An electron in a nanocrystal of cubic symmetry with 38 facets

In nm, the crystal is cut out by x ≤ 3, x + y + z ≤ 5 and 2x + y ≤ 7, with their images under every permutation and sign change of x, y and z. Bound the lowest eigenvalue λ of the continuum −∇² with hard walls, and the confinement energy 38.1λ/m meV for an effective mass of m = 0.13 electron masses.

Bounds are rounded outwards (lower ones down, upper ones up). Gaps, percentages and energies in meV come from the printed bounds.

facet | copies | corners | area | distance from (0, 0, 0) | copies×area/distance
x = 3 | 6 | (3, −1, −1), (3, 1, −1), (3, 1, 1), (3, −1, 1) | 4 | 3 | 8
x + y + z = 5 | 8 | (3, 1, 1), (7/3, 7/3, 1/3), (1, 3, 1), (1/3, 7/3, 7/3), (1, 1, 3), (7/3, 1/3, 7/3) | 4√3 | 5√3/3 | 96/5
2x + y = 7 | 24 | (3, 1, −1), (7/3, 7/3, −1/3), (7/3, 7/3, 1/3), (3, 1, 1) | 8√5/9 | 7√5/5 | 320/21

The volume is 24 + 160/3 + 448/9 = 1144/9, and a ball of that volume has a lower level (Faber–Krahn), so λ ≥ 1.014. A trial state that is constant on scaled copies of the surface gives λ ≤ π²Σ(area/distance)/(3×volume) ≈ π²×42.438/(3×127.11), at most 1.099.

The section at height z or −z has the area S = 92/3 for 0 ≤ z ≤ 1/3, 30 + 4z − 6z² for 1/3 ≤ z ≤ 1, 41 − 14z + z² for 1 ≤ z ≤ 7/3 and 34 − 4z − 2z² for 7/3 ≤ z ≤ 3. By Faber–Krahn in the plane it costs at least V = (2.4048255…)²π/S, so the lowest level of −f″ + Vf is a lower bound. With each slab's least V, integrate −f″ + Vf = 0.95f downwards from f(3) = 0:

down to z | largest S | V ≥ | −f′/f
2.8 | 7.120 | 2.55 | 5.11
2.6 | 10.08 | 1.80 | 2.62
2.4 | 12.88 | 1.41 | 1.78
2.2 | 15.04 | 1.20 | 1.35
2 | 17.00 | 1.06 | 1.08
1.8 | 19.04 | 0.954 | 0.891
1.6 | 21.16 | 0.858 | 0.740
1.4 | 23.36 | 0.777 | 0.614
1.2 | 25.64 | 0.708 | 0.504
1 | 28.00 | 0.648 | 0.402
0.8 | 29.36 | 0.618 | 0.311
0.6 | 30.24 | 0.600 | 0.226
0.4 | 30.64 | 0.592 | 0.147
0.2 | 30.67 | 0.592 | 0.073
0 | 30.67 | 0.592 | 0.0014

With no node and f still growing at the middle, λ ≥ 0.95. Among states even under x → −x, y → −y and z → −z, Liu's Crouzeix–Raviart bound (12039 faces) puts the first two levels above 0.985 and 2.95. Given the second, Lehmann–Goerisch turns each Ritz upper bound into a lower one, here with polynomials on 168 tetrahedra:

degree | functions | lower | upper | gap/upper | time
2 | 223 | 1.027 | 1.041 | 1.3% | 30 ms
3 | 750 | 1.0314 | 1.0326 | 0.12% | 80 ms
4 | 1778 | 1.03182 | 1.03213 | 0.030% | 0.3 s
6 | 6009 | 1.031938 | 1.031990 | 0.0050% | 1.2 s

With 1.031938 ≤ λ ≤ 1.031990, the energy is 302.437 to 302.453 meV, of which Faber–Krahn proves 98% and the slices 92%. The lowest level that is odd under x → −x lies in [2.10740, 2.10830], by the same method, so it is 315.17 to 315.46 meV higher.